Contact forces on a line: energy bounds for AAB, ABB and AABB with masses 1 : 1

Particles on a continuous line, at zero total momentum, have H = Σpᵢ²/2mᵢ − Σgᵢⱼ δ(xᵢ − xⱼ), with ħ = 1, masses m_A = 1 and m_B = 1, and couplings g_AA = 2, g_AB = 1 and g_BB = 2. Like particles are bosons. Bound the bottom E of the spectrum of AAB, ABB and AABB, and test its stability.

Bounds given as decimals are rounded outwards (lower ones down, upper ones up), and decimal values of ε down. Percentages come from the printed numbers.

Pairs. If the kinetic energy is shared out as Σaᵢⱼpᵢⱼ², with pᵢⱼ conjugate to xᵢ − xⱼ, each attractive pair contributes at least −g²/4a. With μ the reduced mass, the naive a = 1/[2μ(N − 1)], for N particles, drops the pairs' overall motion, and Hall and Post's a = (mᵢ + mⱼ)/(2μΣm) does not. Their optimized version also mixes spectators' momenta into each pᵢⱼ (particles are numbered alphabetically). Percentages are gaps to the best upper bound, relative to its size.
For AAB, the attractive pairs AA and AB get a = (1/2, 1/2) and E ≥ −2 + 2 × (−1/2) = −3 (60%), or a = (2/3, 2/3) and E ≥ −3/2 + 2 × (−3/8) = −9/4 (20%). With p₁₂ = (p₁ − p₂)/2 and p₁₃ = (p₁ − p₃)/2 + (1/6)p₂, the shares can be a = (0.8800, 0.5400), rounded down, and E ≥ −2.063 (9.8%).
For ABB, the attractive pairs AB and BB get a = (1/2, 1/2) and E ≥ 2 × (−1/2) − 2 = −3 (60%), or a = (2/3, 2/3) and E ≥ 2 × (−3/8) − 3/2 = −9/4 (20%). With p₁₂ = (p₁ − p₂)/2 − (1/6)p₃ and p₂₃ = (p₂ − p₃)/2, the shares can be a = (0.5400, 0.8800), rounded down, and E ≥ −2.063 (9.8%).
For AABB, the attractive pairs AA, AB and BB get a = (1/3, 1/3, 1/3) and E ≥ −3 + 4 × (−3/4) − 3 = −9 (96%), or a = (1/2, 1/2, 1/2) and E ≥ −2 + 4 × (−1/2) − 2 = −6 (31%). With p₁₂ = (p₁ − p₂)/2, p₁₃ = (p₁ − p₃)/2 + (1/14)p₂ − (1/14)p₄ and p₃₄ = (p₃ − p₄)/2, the shares can be a = (0.71875, 0.38281, 0.71875), rounded down, and E ≥ −5.395 (18%).

Orderings. Cut space into the orderings of the particles, and split each contact's g into shares y and y′ for the two orderings that meet there. In one ordering, give the particles numbers u that step up by y from left to right. Completing the squares |∂ᵢΨ + 2mᵢuᵢΨ|², with Σmu shifted to 0, absorbs those shares and leaves the energy ε = −2[Σmu² − (Σmu)²/Σm], so E ≥ min ε. One choice is y = g/2. Another is Barta's, 2mᵢuᵢ = −∂ᵢ ln ψ for ψ = exp(−Σκᵢⱼ|xᵢ − xⱼ|) with κ = μg, and then ε is ψ's local energy. Mirror images are counted together.
For AAB, κ = 1 (AA) and 1/2 (AB).
ordering | ε for y = g/2 | 2mu from ψ | its ε
AAB | −7/3 | −3/2, 1/2, 1 | −7/4
ABA | −1 | −3/2, 0, 3/2 | −9/4
Halving is limited by AAB, where u = (0, 1, 3/2) and E ≥ −2[13/4 − (5/2)²/3] = −7/3 (24%). Barta's choice is limited by ABA, and gives E ≥ −9/4 (20%).
For ABB, κ = 1/2 (AB) and 1 (BB).
ordering | ε for y = g/2 | 2mu from ψ | its ε
ABB | −7/3 | −1, −1/2, 3/2 | −7/4
BAB | −1 | −3/2, 0, 3/2 | −9/4
Halving is limited by ABB, where u = (0, 1/2, 3/2) and E ≥ −2[5/2 − 2²/3] = −7/3 (24%). Barta's choice is limited by BAB, and gives E ≥ −9/4 (20%).
For AABB, κ = 1 (AA), 1/2 (AB) and 1 (BB).
ordering | ε for y = g/2 | 2mu from ψ | its ε
AABB | −13/2 | −2, 0, 0, 2 | −4
ABAB | −5/2 | −2, −1, 1, 2 | −5
ABBA | −5 | −2, −1, 1, 2 | −5
BAAB | −5 | −2, −1, 1, 2 | −5
Halving is limited by AABB, where u = (0, 1, 3/2, 5/2) and E ≥ −2[19/2 − 5²/4] = −13/2 (42%). Barta's choice is limited by ABAB, and gives E ≥ −5 (9.0%).

Best shares. Maximizing min ε, with y + y′ ≥ g at each contact, is a convex problem, whose solution is rounded here. The last column compares its multipliers with the orderings' probabilities in the best one-term trial state, each rounded so that they add up to 1. For AAB:
ordering | y | ε | probability
AAB | 1, 0.314 | −1.884 | 0.717 / 0.732
ABA | 0.686, 0.686 | −1.883 | 0.283 / 0.268
So E ≥ −1.884, and with six decimals in y, E ≥ −1.8832 (0.21%, 0.05 s).
For ABB:
ordering | y | ε | probability
ABB | 0.314, 1 | −1.884 | 0.717 / 0.732
BAB | 0.686, 0.686 | −1.883 | 0.283 / 0.268
So E ≥ −1.884, and with six decimals in y, E ≥ −1.8832 (0.21%, 0.01 s).
For AABB:
ordering | y | ε | probability
AABB | 1, 0.14, 1 | −4.600 | 0.379 / 0.397
ABAB | 0.552, 0.86, 0.552 | −4.597 | 0.305 / 0.301
ABBA | 0.448, 1, 0.448 | −4.595 | 0.158 / 0.151
BAAB | 0.448, 1, 0.448 | −4.595 | 0.158 / 0.151
So E ≥ −4.600, and with six decimals in y, E ≥ −4.5972 (0.19%, 0.02 s).

Upper bounds. The state exp(−Σ c × gap between neighbours) is continuous if each rate c depends only on the two groups that the gap separates, and an ordering then has weight Π1/c, as does its mirror image.
For AAB, ψ has c = 3/2 (A|AB) and 1 (B|AA), and the weighted mean of its ε gives E ≤ −15/8. Rates (1.5, 1.1) give −1.8768, and a sum of six such terms gives −1.8792 (0.1 s).
For ABB, ψ has c = 1 (A|BB) and 3/2 (B|AB), and the weighted mean of its ε gives E ≤ −15/8. Rates (1.1, 1.5) give −1.8768, and a sum of six such terms gives −1.8792 (0.1 s).
For AABB, ψ has c = 2 (A|ABB), 2 (B|AAB), 2 (AA|BB) and 3 (AB|AB), and the weighted mean of its ε gives E ≤ −32/7. Rates (2, 2, 2.2, 2.9) give −4.5808, and a sum of six such terms gives −4.5883 (1.7 s).

Result. The same method bounds the fragments, whose energies are the break-up thresholds. For AAB, −1.8832 ≤ E ≤ −1.8792. The thresholds obey E(AA) ≥ −1 and E(AB) ≥ −1/4, so AAB is stable by at least 0.87. For ABB, −1.8832 ≤ E ≤ −1.8792. The thresholds obey E(BB) ≥ −1 and E(AB) ≥ −1/4, so ABB is stable by at least 0.87. For AABB, −4.5972 ≤ E ≤ −4.5883. The thresholds obey E(BB) + E(AA) ≥ −2.0000, E(AAB) ≥ −1.8832, E(ABB) ≥ −1.8832 and E(AB) + E(AB) ≥ −0.5000, so AABB is stable by at least 2.5.